Testing the harmonic approximation for a quartic potential in three dimensions

A particle in three dimensions has H = −∇² + V with V = 2r⁴ − r³/4 + r²/2 (ħ²/2m = 1). E₀ is its lowest energy with angular momentum ℓ = 2. Let C be the estimate of E₀ from the harmonic approximation at the minimum of V. Prove or refute the claim E₀ ≥ C.

Bounds are rounded outwards (lower ones down, upper ones up), and in the proof C is rounded towards E₀. Gaps and percentages come from the rounded numbers as printed.

Writing ψ = r²Yf(r), with Y a spherical harmonic, makes f a radial function in 7 dimensions, with ∇²f = f″ + 6f′/r and weight r⁶.

V is least at r = 0, where V ≈ (1/2)r², a 7-dimensional oscillator. So C = 7√(1/2) = 7√2/2 < 4.95.

For real W(r), integrating ‖f′ + Wf‖² by parts gives H = A†A + U, with A = d/dr + W and U = V + div W − W², where div W = W′ + 6W/r (it is enough to treat f that vanish near r = 0). As A†A ≥ 0, E₀ ≥ inf U, and a number lies under U if the difference can be written with no negative term. With W = ar, U = 2r⁴ − r³/4 + (1/2 − a²)r² + 7a, and inf U is largest near a = 2.42. For W = 5r/2,
  div W = 35/2 and W² = 25r²/4
  U = 2r⁴ − r³/4 − 23r²/4 + 35/2
  U − 64/5 = 2r⁴ − r³/4 − 23r²/4 + 47/10 = (r − 5/4)²(2r² + 19r/4 + 3) + 5r/64 + 1/80 ≥ 0
so E₀ ≥ 64/5 = 12.8. That exceeds C, so the claim is true here.

Upper bound. The mean energy of any trial state is at least E₀. The state f = e^(−a²r²/2) has ⟨rⁿ⁺²⟩/⟨rⁿ⟩ = (n + 7)/(2a²) and ⟨r⟩ = 16/(5√π·a), and kinetic energy 7a²/2. So ⟨H⟩ = 7a²/2 + 63/(2a⁴) − 16/(5√π·a³) + 7/(4a²), which has a minimum near a = 1.62, and a = 5/3 gives E₀ ≤ 175/18 + 5103/1250 − 432/(625√π) + 63/100 < 14.05.

So 12.80 ≤ E₀ ≤ 14.05, a gap of 9.0% of the height above the bottom of the well. Numerically (uncertified) E₀ ≈ 13.910. On the same scale the lower bound misses it by 8.0%, and the upper by 1.0%. C ≈ 4.950 lies below the numerical E₀ by 64% of that scale.